Completing the square for a hindered plane rotor

(a) A plane rotor has H = −d²/dθ² + V with V = (1/4) cos θ − (1/2) cos 2θ, on 2π-periodic functions and in units of its rotational constant. E₀ is its lowest energy. Bound E₀ from below by factorizing H, and from above by a trial state.
(b) As in (a), with V = (1/4) cos θ − 4 cos 2θ.
(c) As in (a), with V = (1/4) cos θ − 9 cos 2θ.

Bounds are rounded outwards (lower ones down, upper ones up). Gaps, and the percentages by which bounds miss, come from the rounded numbers as printed.

(a) The ground state has no node, so work among states even in θ. With c = cos θ ∈ [−1, 1], V = −c² + c/4 + 1/2.

For real W(θ), integrating ‖ψ′ + Wψ‖² by parts gives H = A†A + U, with A = d/dθ + W and U = V + W′ − W². As A†A ≥ 0, E₀ ≥ inf U, and a number lies under U if the difference can be written with no negative term.

With W = ac sin θ, U = a²c⁴ + (−a² + 2a − 1)c² + c/4 + 1/2 − a, and inf U is largest near a = 0.542. For W = (c/2) sin θ,
  W′ = c² − 1/2 and W² = c²/4 − c⁴/4
  U = c⁴/4 − c²/4 + c/4
  U + 4/15 = c⁴/4 − c²/4 + c/4 + 4/15 = (1/4)(c² − 3/4)² + (1/8)(c + 1)² + 1/960 ≥ 0
so E₀ ≥ −4/15 > −0.26667.

With W = (bc + a) sin θ, U = b²c⁴ + 2abc³ + (a² − b² + 2b − 1)c² + (−2ab + a + 1/4)c − a² − b + 1/2, and inf U is largest near a = −0.278 and b = 0.392. For W = (2c/5 − 4/15) sin θ,
  W′ = 4c²/5 − 4c/15 − 2/5 and W² = −4c⁴/25 + 16c³/75 + 4c²/45 − 16c/75 + 16/225
  U = 4c⁴/25 − 16c³/75 − 13c²/45 + 59c/300 + 13/450
  U + 29/200 = (c + 3/4)²[(1 − c)(22/75 − 4c/25) + 7/900] + 13/2880 ≥ 0
so E₀ ≥ −29/200 = −0.145.

Upper bound. The mean energy of any trial state is at least E₀. Take ψ = 1 − c/2, so that ψ′ = (1/2) sin θ. Averaging over the normalized measure, ⟨cⁿ⁺²⟩/⟨cⁿ⟩ = (n + 1)/(n + 2) and odd moments vanish, so ⟨c²⟩ = 1/2 and ⟨c⁴⟩ = 3/8. Then
  norm = ⟨c²/4 − c + 1⟩ = 1/8 + 1 = 9/8
  kinetic = ⟨−c²/4 + 1/4⟩ = −1/8 + 1/4 = 1/8
  potential = ⟨−c⁴/4 + 17c³/16 − 9c²/8 − c/4 + 1/2⟩ = −3/32 − 9/16 + 1/2 = −5/32
and E₀ ≤ (1/8 − 5/32)/(9/8) = −1/36 < −0.02777.

A more flexible state does better. Take ψ = 1 − 2c/5 + 3c²/10, so that ψ′ = (2/5 − 3c/5) sin θ. With ⟨c⁶⟩ = 5/16 as well,
  norm = ⟨9c⁴/100 − 6c³/25 + 19c²/25 − 4c/5 + 1⟩ = 27/800 + 19/50 + 1 = 1131/800
  kinetic = ⟨−9c⁴/25 + 12c³/25 + c²/5 − 12c/25 + 4/25⟩ = −27/200 + 1/10 + 4/25 = 1/8
  potential = ⟨−9c⁶/100 + 21c⁵/80 − 31c⁴/40 + 87c³/100 − 41c²/50 − 3c/20 + 1/2⟩ = −9/320 − 93/320 − 41/100 + 1/2 = −183/800
and E₀ ≤ (1/8 − 183/800)/(1131/800) = −83/1131 < −0.07338.

So −0.14500 ≤ E₀ ≤ −0.07338, a gap of 11% of the zero-point energy (0.676). Numerically (uncertified) E₀ ≈ −0.074160. On the same scale the lower bounds −0.26667 and −0.14500 miss it by 28% and 10%, and the upper bounds −0.02777 and −0.07338 by 6.9% and 0.12%. In the numerical state, and for the last W, ⟨A†A⟩ makes up 2% of E₀ + 29/200 and ⟨U + 29/200⟩ the other 98%.

(b) With c = cos θ ∈ [−1, 1], V = −8c² + c/4 + 4.

With W = ac sin θ, U = a²c⁴ + (−a² + 2a − 8)c² + c/4 + 4 − a, and inf U is largest near a = 2.31. For W = (5c/2) sin θ,
  W′ = 5c² − 5/2 and W² = 25c²/4 − 25c⁴/4
  U = 25c⁴/4 − 37c²/4 + c/4 + 3/2
  U + 13/6 = 25c⁴/4 − 37c²/4 + c/4 + 11/3 = (25/4)(c² − 3/4)² + (1/8)(c + 1)² + 5/192 ≥ 0
so E₀ ≥ −13/6 > −2.17.

Upper bound. Take ψ = 1 − 8c, so that ψ′ = 8 sin θ. Averaging over the normalized measure, ⟨cⁿ⁺²⟩/⟨cⁿ⟩ = (n + 1)/(n + 2) and odd moments vanish, so ⟨c²⟩ = 1/2 and ⟨c⁴⟩ = 3/8. Then
  norm = ⟨64c² − 16c + 1⟩ = 32 + 1 = 33
  kinetic = ⟨−64c² + 64⟩ = −32 + 64 = 32
  potential = ⟨−512c⁴ + 144c³ + 244c² − 255c/4 + 4⟩ = −192 + 122 + 4 = −66
and E₀ ≤ (32 − 66)/33 = −34/33 < −1.03.

A more flexible state does better. Take ψ = 1 − 2c + 5c², so that ψ′ = (2 − 10c) sin θ. With ⟨c⁶⟩ = 5/16 as well,
  norm = ⟨25c⁴ − 20c³ + 14c² − 4c + 1⟩ = 75/8 + 7 + 1 = 139/8
  kinetic = ⟨−100c⁴ + 40c³ + 96c² − 40c + 4⟩ = −75/2 + 48 + 4 = 29/2
  potential = ⟨−200c⁶ + 665c⁵/4 − 17c⁴ − 89c³/2 + 47c² − 63c/4 + 4⟩ = −125/2 − 51/8 + 47/2 + 4 = −331/8
and E₀ ≤ (29/2 − 331/8)/(139/8) = −215/139 < −1.54.

So −2.17 ≤ E₀ ≤ −1.54, a gap of 25% of the zero-point energy (2.57). Numerically (uncertified) E₀ ≈ −1.684. On the same scale the lower bound misses it by 19%, and the upper bounds −1.03 and −1.54 by 25% and 5.6%. In the numerical state, ⟨A†A⟩ makes up 25% of E₀ + 13/6 and ⟨U + 13/6⟩ the other 75%.

(c) With c = cos θ ∈ [−1, 1], V = −18c² + c/4 + 9.

With W = ac sin θ, U = a²c⁴ + (−a² + 2a − 18)c² + c/4 + 9 − a, and inf U is largest near a = 3.73. For W = (11c/3) sin θ,
  W′ = 22c²/3 − 11/3 and W² = 121c²/9 − 121c⁴/9
  U = 121c⁴/9 − 217c²/9 + c/4 + 16/3
  U + 143/25 = 121c⁴/9 − 217c²/9 + c/4 + 829/75 = (121/9)(c² − 9/10)² + (c + 1)(4c/45 + 29/180) + 1/450 ≥ 0
so E₀ ≥ −143/25 = −5.72.

Upper bound. Take ψ = 1 − 28c, so that ψ′ = 28 sin θ. Averaging over the normalized measure, ⟨cⁿ⁺²⟩/⟨cⁿ⟩ = (n + 1)/(n + 2) and odd moments vanish, so ⟨c²⟩ = 1/2 and ⟨c⁴⟩ = 3/8. Then
  norm = ⟨784c² − 56c + 1⟩ = 392 + 1 = 393
  kinetic = ⟨−784c² + 784⟩ = −392 + 784 = 392
  potential = ⟨−14112c⁴ + 1204c³ + 7024c² − 2015c/4 + 9⟩ = −5292 + 3512 + 9 = −1771
and E₀ ≤ (392 − 1771)/393 = −1379/393 < −3.50.

A more flexible state does better. Take ψ = 1 − 10c + 59c², so that ψ′ = (10 − 118c) sin θ. With ⟨c⁶⟩ = 5/16 as well,
  norm = ⟨3481c⁴ − 1180c³ + 218c² − 20c + 1⟩ = 10443/8 + 109 + 1 = 11323/8
  kinetic = ⟨−13924c⁴ + 2360c³ + 13824c² − 2360c + 100⟩ = −10443/2 + 6912 + 100 = 3581/2
  potential = ⟨−62658c⁶ + 88441c⁵/4 + 27110c⁴ − 20411c³/2 + 1939c² − 719c/4 + 9⟩ = −156645/8 + 40665/4 + 1939/2 + 9 = −67487/8
and E₀ ≤ (3581/2 − 67487/8)/(11323/8) < −4.69.

So −5.72 ≤ E₀ ≤ −4.69, a gap of 26% of the zero-point energy (3.99). Numerically (uncertified) E₀ ≈ −5.259. On the same scale the lower bound misses it by 12%, and the upper bounds −3.50 and −4.69 by 44% and 14%. In the numerical state, ⟨A†A⟩ makes up 31% of E₀ + 143/25 and ⟨U + 143/25⟩ the other 69%.